Casimir inequalities for the spin-2 Heisenberg dimerized J₁–J₂ chain

Each cell n ∈ ℤ has spins aₙ and bₙ of length 2 (ħ = 1), and

H = Σₙ [2 aₙ·bₙ + 4 bₙ·aₙ₊₁ + 3 (aₙ·aₙ₊₁ + bₙ·bₙ₊₁)].

Bound the ground-state energy per cell, e, in exact rationals by adding angular momenta.

Bounds and percentage ranges are rounded outwards (lower ends down, upper ends up), but a fraction's decimal after ≈ is rounded to the nearest. The gap and percentages come from the printed bounds.

Averaged over n, let x = ⟨aₙ·bₙ⟩, y = ⟨bₙ·aₙ₊₁⟩ and z = ⟨aₙ·aₙ₊₁ + bₙ·bₙ₊₁⟩/2, so that e = 2x + 4y + 6z. A block here is two groups of spins, with one coupling inside each and one between them. The pairs in a group of total length A add up to [A(A + 1) − Σs(s + 1)]/2, and groups of lengths A ≥ B have a scalar product in [−B(A + 1), AB]. A block's lowest level, averaged over its images under the lattice's symmetries, is a linear inequality on the means, and a linear program combines these.

Single bonds give x ≥ −6, y ≥ −6 and z ≥ −6, so e ≥ −12 − 24 − 36 = −72.

Blocks of three spins:
- With a₁ + b₁ of length 0, 1, 2, 3 or 4, 2 a₂·(a₁ + b₁) + a₁·b₁ is at least −6, −11, −15, −16 or −16, so x + 2y + 2z ≥ −16 (the last optimum had −30).
- a₂·(a₁ + a₃) ≥ −2×(4 + 1), so z ≥ −5 (was −6).
Then e = 2(x + 2y + 2z) + 2z ≥ −32 − 10 = −42. An optimal point is x = 4, y = −5, z = −5.

Blocks of four spins:
- With a₂ + b₂ of length 0, 1, 2, 3 or 4, 4 (b₁ + a₃)·(a₂ + b₂) + 5 a₂·b₂ is at least −30, −45, −55, −60 or −60, so 5x + 8y + 8z ≥ −60.
- a₂·(a₁ + b₁ + a₃) ≥ −2×(6 + 1), so y + 2z ≥ −14 (was −15).
Then e = (2/5)(5x + 8y + 8z) + (4/5)(y + 2z) + (6/5)z ≥ −24 − 56/5 − 6 = −206/5 = −41.2. An optimal point is x = 12/5, y = −4, z = −5. Such blocks of five or six gain nothing in x, y and z alone.

Bring in the uncoupled p = ⟨bₙ·aₙ₊₂⟩ and q = ⟨aₙ·aₙ₊₂ + bₙ·bₙ₊₂⟩/2, which must cancel in the end:
- With a₁ + b₁ + a₃ of length 0, 1, 2, 3, 4, 5 or 6, 3 a₂·(a₁ + b₁ + a₃) + a₁·b₁ + a₁·a₃ + b₁·a₃ is at least −9, −17, −24, −27, −29, −30 or −30, so x + 3y + 6z + p + q ≥ −30.
- With a₁ + b₁ of length 0, 1, 2, 3 or 4, −2 a₃·(a₁ + b₁) + a₁·b₁ is at least −6, −9, −11, −12 or −12, so x − 2p − 2q ≥ −12.
Then e = (1/4)(5x + 8y + 8z) + (1/2)(x + 3y + 6z + p + q) + (1/4)(x − 2p − 2q) + (1/2)(y + 2z) ≥ −15 − 15 − 3 − 7 = −40. An optimal point is x = 4, y = −6, z = −4, p = 4, q = 4.

All two-group blocks of up to six among seven consecutive spins (ordered a₁, b₁, a₂, …), with 9 unknowns, stay at −40. The uncoupled p and q were picked with hindsight, by trying subsets of the means in this program's certificate.

From above, take products of blocks in which two groups at full length are coupled to their least total spin. The projection theorem gives the moments, and a bond between blocks has their product. Periods of 1, 2, 3 and 4 cells were searched.
- Single spins, repeated every two cells: point a₁, b₁ up and a₂, b₂ down. Then x = 4, y = −4 and z = −4, so e ≤ −32.
- Pairs: nothing lower was found.
- Up to four spins, repeated every four cells: couple a₁ + b₁ + a₃ (spin 6) with a₂ to total spin 4, pointing up, so that, for example, ⟨a₁·a₂⟩ = −14/3, ⟨aᶻ₁⟩ = 28/15 and ⟨aᶻ₂⟩ = −8/5; likewise b₂ + a₄ + b₄ with b₃, pointing down. Then x = (2×4 + 2×224/75)/4 = 262/75, y = (−2×14/3 − 2×784/225)/4 = −917/225 and z = (−4×14/3 − 4×784/225)/8 = −917/225, so e ≤ −7598/225 ≈ −33.7689.

Numerically, weighted clusters of 6 spins certify e ≥ −38.680 (0.3 s for the best cluster tried), and a matrix-product state of bond dimension 32 certifies e ≤ −37.614 (1 s). The gap between the rational bounds −40 and −7598/225 is 6.23, about 17% of |e| ≈ 37.614. By the numerical bounds, the rational lower bound's own error is 21 to 39% of that gap.

The matrix-product state has x = 3.546, y = −4.742, z = −4.290, p = 3.810 and q = 3.158 (uncertified). Its excess over −40, which includes its own error, is the sum of each inequality's slack times its multiplier:

inequality | slack | multiplier | product
5x + 8y + 8z ≥ −60 | 5.474 | 1/4 | 1.369
x + 3y + 6z + p + q ≥ −30 | 0.548 | 1/2 | 0.274
x − 2p − 2q ≥ −12 | 1.610 | 1/4 | 0.403
y + 2z ≥ −14 | 0.678 | 1/2 | 0.339

These products, from the rounded means, add up to 2.385.

With coupling J on the z bonds, e = 2x + 4y + 2Jz. Keep to coupled pairs. Other blocks then matter too:
- b₁·(a₁ + a₂) ≥ −2×(4 + 1), so x + y ≥ −10.
- With a₁ + a₂ of length 0, 1, 2, 3 or 4, 2 b₁·(a₁ + a₂) + a₁·a₂ is at least −6, −11, −15, −16 or −16, so 2x + 2y + z ≥ −16.
- With b₁ + a₂ of length 0, 1, 2, 3 or 4, a₁·(b₁ + a₂) + 3 b₁·a₂ is at least −18, −18, −15, −8 or 2, so x + 3y + z ≥ −18.
- With b₁ + a₂ of length 0, 1, 2, 3 or 4, (a₁ + b₂)·(b₁ + a₂) + 5 b₁·a₂ is at least −30, −30, −25, −15 or 0, so 2x + 5y + 2z ≥ −30.
- With b₁ + a₂ of length 0, 1, 2, 3 or 4, 2 (a₁ + b₂)·(b₁ + a₂) + 5 b₁·a₂ is at least −30, −35, −35, −30 or −20, so 4x + 5y + 4z ≥ −35.

J | optimal x, y, z | e ≥
0 to 5/6 | −4, −6, 4 | −32 + 8J
5/6 to 1 | −7/2, −5, 1 | −27 + 2J
1 to 4/3 | 0, −5, −5/2 | −20 − 5J
4/3 to 12/5 | 4, −6, −4 | −16 − 8J
12/5 to 16 | 12/5, −4, −5 | −56/5 − 10J